Six bosons on Haldane's sphere at 2l = 20 with softened Coulomb repulsion

N = 6 bosons share the 21 orbitals of one Landau level on a sphere, a finite shell with l = 10. That is the value 2l = 4 N − 4 of Laughlin's ν = 1/4 state. With n_m the number of pairs of angular momentum 2l − m (m even), and Haldane's pseudopotentials V_m as coefficients,
H = 0.2891 n₀ + 0.2357 n₂ + 0.2052 n₄ + 0.1858 n₆ + 0.1725 n₈ + 0.1632 n₁₀ + 0.1564 n₁₂ + 0.1517 n₁₄ + 0.1484 n₁₆ + 0.1465 n₁₈ + 0.1457 n₂₀.
These are the rounded values for 1/√(r² + 9) (in units of e²/εℓ) in the n = 0 Landau level, with r the chord in magnetic lengths ℓ and radius √10. There is no neutralizing background. Bound the ground-state energy E.

Bounds are rounded outwards (lower ones down, upper ones up), and the certificate's constant down. Gaps come from the printed numbers, and the shares of the excess are rounded to sum to 100%.

The 11 numbers n_m ≥ 0 sum to 15. Spread evenly over the pair states they give 3.0726, the mean energy of all 230,230 states. The occupations 100100000020000001001 of the L_z orbitals give E ≤ 2.8860. An unrestricted condensate (0.4 s) gives E ≤ 3.0000. The best vector in 5,444 occupation states (0.4 s) gives E ≤ 2.7122. Gaps to the best upper bound are given as shares of the 0.3604 gained below that mean.

Minimizing ⟨H⟩ over mean n_m, under conditions that every state obeys, bounds E from below. The rank-k density multipole has the square G_k = 6 + 2 Σ R_k(m) n_m ≥ 0, where the 6j symbol in R_k(m) = 21(−1)^m{10 10 20−m; 10 10 k} makes it a polynomial in x = (20 − m)(21 − m)/220 − 1: R₁ = x, R₂ = (660 x² + 3 x − 220)/437.
With G₁ alone, the minimum 2.6613 has n₆ = 50/9 and n₈ = 85/9, where R₁ ≈ −0.045, −0.291 and G₁ = 0. Dually, with rounded multipliers, every V_m ≥ 0.1882 + 0.0542 R₁, and Σ R_k n_m ≥ −3, so E ≥ 15·0.1882 − 3·0.0542 ≥ 2.6604.
With G₁ and G₂ alone, the minimum 2.7020 has n₄ ≈ 1.64, n₆ ≈ 10.44 and n₂₀ ≈ 2.91, where R₂ ≈ −0.417, −0.501, 1.000 and G₁ = G₂ = 0. Dually, again with rounded multipliers, every V_m ≥ 0.1959 + 0.0646 R₁ + 0.0144 R₂, so E ≥ 15·0.1959 − 3·0.0790 ≥ 2.7015.
With G₁, …, G₈ alone, the minimum 2.7021 has n₄ ≈ 1.68, n₆ ≈ 10.39, n₁₈ ≈ 0.438 and n₂₀ ≈ 2.50, where R₇ ≈ −0.261, 0.008, −0.331, −1.000 and G₁ = G₂ = G₇ = 0.
Each row gives the bound, and the multipole that its minimum violates most, both from unrounded n_m.
conditions | E ≥ | gap | worst multipole | time
G_k, k ≤ 1 | 2.6613 | 14% | G₂ = −6.7 | <1 ms
G_k, k ≤ 2 | 2.7020 | 2.8% | G₁₁ = −3.1 | <1 ms
G_k, k ≤ 3 | 2.7020 | 2.8% | G₁₁ = −3.1 | <1 ms
G_k, k ≤ 4 | 2.7020 | 2.8% | G₁₁ = −3.1 | <1 ms
G_k, k ≤ 5 | 2.7020 | 2.8% | G₁₁ = −3.1 | <1 ms
G_k, k ≤ 6 | 2.7020 | 2.8% | G₁₁ = −3.1 | 1 ms
G_k, k ≤ 8 | 2.7021 | 2.8% | G₁₁ = −2.0 | 2 ms
G_k, k ≤ 10 | 2.7021 | 2.8% | G₁₁ = −2.0 | 2 ms
G_k, k ≤ 12 | 2.7022 | 2.8% | all ≥ 0 | 3 ms
Onsager's choice, subtracting the potential's own multipole expansion, gives 2.6797 (gap 9.0%).

A rounded certificate for the full linear program subtracts
0.032 G₁ + 0.007 G₂
from H, leaving the constant −0.234000 and pair energies ≥ 0.195700. So E ≥ 15·0.195700 − 0.234000 ≥ 2.7015. The best trial state's excess of 0.0107 over that sits, by unrounded values, in G₂ (37%), n₈ (13%), n₁₀ (12%), n₄ (10%), n₁₂ (9%) and n₁₄ (8%), with the other 11% in smaller terms. The unrounded certificate, which isn't printed, proves the stronger 2.7022.

In all, 2.7022 ≤ E ≤ 2.7122, with the lower bound from the unrounded certificate.

The mean n_m for m ≤ 18 at each optimum, and the structure factor from all the unrounded n_m (uncertified):
m | x | spread evenly | linear program | best trial
0 | 0.91 | 2.66 | 0 | 6×10⁻⁵
2 | 0.55 | 2.40 | 0 | 0.09
4 | 0.24 | 2.14 | 1.73 | 4.65
6 | −0.05 | 1.88 | 10.29 | 3.86
8 | −0.29 | 1.62 | 0 | 1.99
10 | −0.50 | 1.36 | 0 | 1.01
12 | −0.67 | 1.10 | 0 | 0.77
14 | −0.81 | 0.84 | 0 | 0.83
16 | −0.91 | 0.58 | 0 | 0.91
18 | −0.97 | 0.32 | 1.22 | 0.72
G_k/6 for k = 1, …, 12, linear program: 0, 0, 0.08, 3.28, 0.21, 0.71, 0.16, 2.52, 0.65, 0.80, 0, 1.93.
Best trial: 0.00, 0.09, 0.56, 1.84, 1.20, 0.86, 0.72, 0.84, 0.99, 1.17, 1.34, 1.46.

Adding ⟨H⟩ ≤ 2.7122 and extremizing each quantity proves that every ground state has ⟨n₀⟩ ≤ 0.40, ⟨n₂⟩ ≤ 1.44, 3.90 ≤ ⟨G₄⟩ ≤ 19.98 and G₁ ≤ 0.309. As L(L + 1) = 110 G₁, its angular momentum is L ≤ 5, out of a possible 60.